Order of two Bloch levels at Γ in a rhombohedral lattice with space group R3̄

A particle in the infinite continuum has H = −∇² + V, with

V = 0.2 C₁ − 0.1 C₂
C₁ = cos(x + 4z) + cos(y − 4z) + cos(x − y − 4z)
C₂ = cos(2x − y + 3z) + cos(x − 2y − 3z) + cos(x + y − 3z)

The coordinates are the phases bᵢ·r of the conventional cell's reciprocal basis, so ∇² = ∂x² + ∂x∂y + ∂y² + 0.1∂z², with energies in units of ħ²b₁²/2m. Reciprocal vectors G = (h, j, l) have integer entries with j + l − h divisible by 3, and |G|² = h² + hj + j² + 0.1l².

At Bloch vector k = (0, 0, 0), sector A is odd under (x, y, z) → (y, −x + y, −z). Sector B is even under (y, −x + y, −z). Bound their lowest levels, E_A and E_B, and Δ = E_B − E_A.

Bounds and percentage ranges are rounded outwards (lower limits down, upper ones up). Percentages and bounds on Δ come from the printed numbers.

Term by term V ≥ −(0.2×3 + 0.1×3) = −0.9, and subdividing the cell proves V ≥ v = −0.83.

Sector A has symmetrized waves of kinetic energy 0.9, 1.1, 1.4, …, of which 15 are needed.

function | kinetic energy t | mean square
f₁ = sin 3z | 0.9 | 1/2
f₂ = sin(x + z) − sin(y − z) − sin(x − y − z) | 1.1 | 3/2
f₃ = sin(x − 2z) − sin(y + 2z) − sin(x − y + 2z) | 1.4 | 3/2
f₄ = sin(x + 4z) − sin(y − 4z) − sin(x − y − 4z) | 2.6 | 3/2
f₅ = sin(2x − y) − sin(x − 2y) − sin(x + y) | 3 | 3/2
f₆ = sin(x − 5z) − sin(y + 5z) − sin(x − y + 5z) | 3.5 | 3/2
f₇ = sin(2x − y + 3z) − sin(x − 2y − 3z) − sin(x + y − 3z) | 3.9 | 3/2
f₈ = sin(2x − y − 3z) − sin(x − 2y + 3z) − sin(x + y + 3z) | 3.9 | 3/2
f₉ = sin(2x + 2z) − sin(2y − 2z) − sin(2x − 2y − 2z) | 4.4 | 3/2
f₁₀ = sin(2x − 4z) − sin(2y + 4z) − sin(2x − 2y + 4z) | 5.6 | 3/2
f₁₁ = sin(x + 7z) − sin(y − 7z) − sin(x − y − 7z) | 5.9 | 3/2
f₁₂ = sin(2x + 5z) − sin(2y − 5z) − sin(2x − 2y − 5z) | 6.5 | 3/2
f₁₃ = sin(2x − y + 6z) − sin(x − 2y − 6z) − sin(x + y − 6z) | 6.6 | 3/2
f₁₄ = sin(3x − 2y + 2z) − sin(2x + y − 2z) − sin(x − 3y − 2z) | 7.4 | 3/2
f₁₅ = sin(3x − y + 4z) − sin(2x − 3y − 4z) − sin(x + 2y − 4z) | 8.6 | 3/2

C₁f₁ = −(1/2) f₂ + (1/2) f₁₁
C₂f₁ = −(1/2) f₅ + (1/2) f₁₃
Vf₁ = −0.1 f₂ + 0.05 f₅ + 0.1 f₁₁ − 0.05 f₁₃
C₁f₂ = −(3/2) f₁ − f₆ − (1/2) f₇ + (1/2) f₈ + (1/2) f₁₂
C₂f₂ = (1/2) f₃ + (1/2) f₄ − (1/2) f₉ − (1/2) f₁₀ − (1/2) f₁₄ + (1/2) f₁₅
Vf₂ = −0.3 f₁ − 0.05 f₃ − 0.05 f₄ − 0.2 f₆ − 0.1 f₇ + 0.1 f₈ + 0.05 f₉ + 0.05 f₁₀ + 0.1 f₁₂ + 0.05 f₁₄ − 0.05 f₁₅

So f₁ has energy θ = 0.9, and squared couplings (after normalization) w₂ = 0.1²×3 = 0.03, w₅ = 0.05²×3 = 0.0075, w₁₁ = 0.1²×3 = 0.03 and w₁₃ = 0.05²×3 = 0.0075. Orthogonal to f₁ and f₂, H ≥ t + v ≥ 1.4 − 0.83 = 0.57. So E = 0.563 is a lower bound if the Schur complement of H − E on f₁ and f₂ is nonnegative. Each other function lowers that by at most the product of its couplings over t + v − E, which leaves 1/2 × [[a, b], [b, c]], with
a = 0.337 − 0.0075/1.607 − 0.03/4.507 − 0.0075/5.207 ≥ 0.3242
c = 1.611 − 0.0075/0.007 − 0.0075/1.207 − 0.12/2.107 − 0.06/2.507 − 0.0075/3.007 − 0.0075/4.207 − 0.03/5.107 − 0.0075/6.007 − 0.0075/7.207 ≥ 0.44
b = −0.3
As a > 0 and ac ≥ b², E_A ≥ 0.563. From above, f₁ + u f₂ has energy (0.9 − 0.6 u + 3.3 u²)/(1 + 3 u²), and u = 0.33 gives E_A ≤ 0.801.

Sector B starts at t = 0, 0.9, 1.1, …, of which twelve are needed.

function | t | mean square
g₁ = 1 | 0 | 1
g₂ = cos(x + z) + cos(y − z) + cos(x − y − z) | 1.1 | 3/2
g₃ = cos(x + 4z) + cos(y − 4z) + cos(x − y − 4z) | 2.6 | 3/2
g₄ = cos(2x − y) + cos(x − 2y) + cos(x + y) | 3 | 3/2
g₅ = cos(2x − y + 3z) + cos(x − 2y − 3z) + cos(x + y − 3z) | 3.9 | 3/2
g₆ = cos(2x − z) + cos(2y + z) + cos(2x − 2y + z) | 4.1 | 3/2
g₇ = cos(x + 7z) + cos(y − 7z) + cos(x − y − 7z) | 5.9 | 3/2
g₈ = cos(3x − 2y − z) + cos(2x + y + z) + cos(x − 3y + z) | 7.1 | 3/2
g₉ = cos(x − 8z) + cos(y + 8z) + cos(x − y + 8z) | 7.4 | 3/2
g₁₀ = cos(2x − 7z) + cos(2y + 7z) + cos(2x − 2y + 7z) | 8.9 | 3/2
g₁₁ = cos(2x + 8z) + cos(2y − 8z) + cos(2x − 2y − 8z) | 10.4 | 3/2
g₁₂ = cos(3x − y + 7z) + cos(2x − 3y − 7z) + cos(x + 2y − 7z) | 11.9 | 3/2

C₁g₁ = g₃
C₂g₁ = g₅
Vg₁ = 0.2 g₃ − 0.1 g₅
C₁g₃ = (3/2) g₁ + g₄ + g₉ + (1/2) g₁₁
C₂g₃ = (1/2) g₂ + (1/2) g₆ + (1/2) g₇ + (1/2) g₈ + (1/2) g₁₀ + (1/2) g₁₂
Vg₃ = 0.3 g₁ − 0.05 g₂ + 0.2 g₄ − 0.05 g₆ − 0.05 g₇ − 0.05 g₈ + 0.2 g₉ − 0.05 g₁₀ + 0.1 g₁₁ − 0.05 g₁₂

Here θ = 0, and w₃ = 0.2²×(3/2) = 0.06 and w₅ = 0.1²×(3/2) = 0.015. Keeping g₁ and g₃, with E = −0.028 below 0.9 − 0.83:
a = 0.028 − 0.015/3.098 ≥ 0.02315
c = 3.942 − 0.00375/0.298 − 0.06/2.198 − 0.00375/3.298 − 0.00375/5.098 − 0.00375/6.298 − 0.06/6.598 − 0.00375/8.098 − 0.015/9.598 − 0.00375/11.098 ≥ 3.88819
b = 0.3
As a > 0 and ac ≥ b², E_B ≥ −0.028. From above, g₁ + u g₃ has energy (0.6 u + 3.9 u²)/(1 + 1.5 u²), and u = −0.076 gives E_B ≤ −0.0228.

So far −0.829 ≤ Δ ≤ −0.5858, which already puts B lower. Now let P project on a sector's n functions of least kinetic energy, listed above or not. Ritz's upper bound ignores the rest. Schur's lower bound keeps the couplings to them, but lowers V to −0.83 among them. Aronszajn's lowers W = V + 0.83 ≥ 0 to WP(PWP)⁻¹PW, and also bounds the second level, which Temple's inequality needs.

sector | n | Ritz (upper) | Schur | Aronszajn | Temple | (upper − best lower)/splitting | time
A | 1 | 0.90 | 0.22 | 0.25 | no bound | 80% | 5 ms
A | 3 | 0.799 | 0.777 | 0.778 | 0.621 | 2.6% | 4 ms
A | 7 | 0.7915 | 0.7813 | 0.7815 | 0.6725 | 1.2% | 5 ms
A | 16 | 0.78317 | 0.78284 | 0.78284 | 0.77713 | 0.041% | 7 ms
A | 36 | 0.7828840 | 0.7828769 | 0.7828770 | 0.7826350 | 0.00086% | 9 ms
B | 1 | 0.000 | −0.039 | −0.037 | −1.072 | 4.6% | 4 ms
B | 3 | 0.000 | −0.039 | −0.037 | −0.133 | 4.6% | 5 ms
B | 7 | −0.0230 | −0.0280 | −0.0279 | −0.0423 | 0.61% | 5 ms
B | 17 | −0.026863 | −0.026952 | −0.026950 | −0.027651 | 0.011% | 6 ms
B | 38 | −0.02694196 | −0.02694223 | −0.02694223 | −0.02694670 | 3.3×10⁻⁵% | 9 ms

Hence −0.80982623 ≤ Δ ≤ −0.80981896, and B is lower. Among all the levels at this k (uncertified), E_A is band 2 and E_B is band 1.

First-order perturbation theory gives Δ = −0.9. Second order gives 0.9 − 0.03/0.2 − 0.0075/2.1 − 0.03/5 − 0.0075/5.7 ≈ 0.739113 for A, which is provably too low, by about 5.4% of |Δ|. For B it gives 0 − 0.06/2.6 − 0.015/3.9 ≈ −0.026923, which is provably too high, by 0.0023% to 0.0024% of |Δ|.

Against E_B ≈ −0.02694, at n = 7 the Ritz value, −0.02301, is 0.00393 too high and the Schur bound, −0.02795, is 0.00101 too low. The omitted part of the state has mean kinetic energy 3.9 and mean potential −0.04 (uncertified), where the bound assumes −0.83. Giving every omitted function the least of their kinetic energies, 3.6, makes the Schur bound −0.02859, which multiplies its error by 1.6. Using the floor −0.9 instead makes the Schur bound −0.02806, which multiplies its error by 1.1.